Two bosons on a ring with a well

Two bosons (ħ = m = 1) move in the continuum on a ring of circumference 8, with −4 ≤ x ≤ 4, in the potential v(x) = −0.5χ[−0.25, 0.25], where χ is 1 on its interval and 0 elsewhere. They have the softened dipolar repulsion w(r) = 1/(r² + 1)^(3/2) along the chord r = (8/π)|sin(πΔx/8)|. E is the lowest level without flux. What does a flux Φ of half a quantum do?

Bounds, including those on w and one-particle levels, are rounded outwards (lower ones down, upper ones up). Tabulated gaps come from the printed numbers.

The lowest one-particle levels are:
Φ | orbital | free wavenumber | energy to first order in v | certified at least
0 | 1 | 0 | 0 − 0.031 | −0.043
0 | 2, 3 | ±(1/4)π | 0.308 − 0.031 ± 0.030 | 0.247, 0.307
0 | 4, 5 | ±(1/2)π | 1.234 − 0.031 ± 0.028 | 1.176, 1.230
½ | 1, 2 | ±(1/8)π | 0.077 − 0.031 ± 0.031 | 0.003, 0.076
Dropping w gives E ≥ −2 × 0.043 = −0.086, and w ≥ w(8/π) ≥ 0.048 raises that to −0.038.

A preliminary trial state gives E ≤ 0.12. Bazley's inequality w ≥ P[P(w + c)⁻¹P]⁻¹P − c holds for any projection P and shift c > 0. If P keeps the orbital products with energy under the cutoff 0.12 + c, all others stay at or above 0.12, and a finite matrix gives the bound. For the orbitals (1,1) alone, ⟨w⟩ ≈ 0.285 would become 1/4.044 − 0.1 ≈ 0.147 at c = 0.1. The cutoff 0.22 keeps (1,1) and (1,2), where 1/(w + 0.1) ≈ [[4.044, −0.698], [−0.698, 2.924]]. From unrounded entries and orbital energies, H becomes [[0.073, 0.062], [0.062, 0.462]], which gives 0.063. The final trial state's main configurations in the first eight orbitals have these uncertified weights.
orbitals | energy | in that matrix's lowest state | in the final trial state
(1,1) | −2 × 0.043 = −0.086 | 0.9767 | 0.8928
(2,2) | 2 × 0.247 = 0.494 | left out | 0.0465
(1,2) | −0.043 + 0.247 = 0.204 | 0.0233 | 0.0314
(3,3) | 2 × 0.307 = 0.614 | left out | 0.0285
(4,4) | 2 × 1.176 = 2.352 | left out | 0.0003
(5,5) | 2 × 1.230 = 2.460 | left out | 0.0003
all others | – | under 0.0005 | 0.0002

Rayleigh–Ritz gives upper bounds, and gaps are relative to w's effect, 0.199.
c | cutoff | states | lower | upper | gap | time
0.1 | 0.22 | 2 | 0.06 | 0.19 | 65% | 20 ms
1 | 1.12 | 6 | 0.1110 | 0.1155 | 2.3% | 20 ms
3 | 3.12 | 21 | 0.11319 | 0.11359 | 0.20% | 20 ms
10 | 10.12 | 55 | 0.113364 | 0.113377 | 0.0065% | 30 ms
At the fixed cutoff 3.12, c = 0.15 gives 0.11099, c = 1.5 gives 0.11289, c = 3 gives 0.11319 and c = 3.3 gives only the omitted states' 3.12 − 3.3 = −0.18. Altogether 0.113364 ≤ E ≤ 0.113377. Even without w, the enclosures of the orbital energies would leave a gap of 7.1×10⁻⁶.

The same method encloses the other state.
state | bound without w | main orbitals and weight | lower | upper | minus E
lowest level at Φ = ½ | 0.006 | (1,2), 93% | 0.246622 | 0.246633 | [0.133245, 0.133269]
The flux raises the ground state by between 0.133245 and 0.133269.

Other repulsions give:
w | ground state at Φ = 0 | at Φ = ½ | shift
0.1/(r² + 1)^(3/2) | [−0.05792, −0.05790] | [0.04528, 0.04530] | [0.10318, 0.10322]
0.25/(r² + 1)^(3/2) | [−0.02092, −0.02090] | [0.09744, 0.09746] | [0.11834, 0.11838]
0.5/(r² + 1)^(3/2) | [0.03176, 0.03178] | [0.17171, 0.17172] | [0.13993, 0.13996]
1.5/(r² + 1)^(3/2) | [0.17626, 0.17627] | [0.30340, 0.30342] | [0.12713, 0.12716]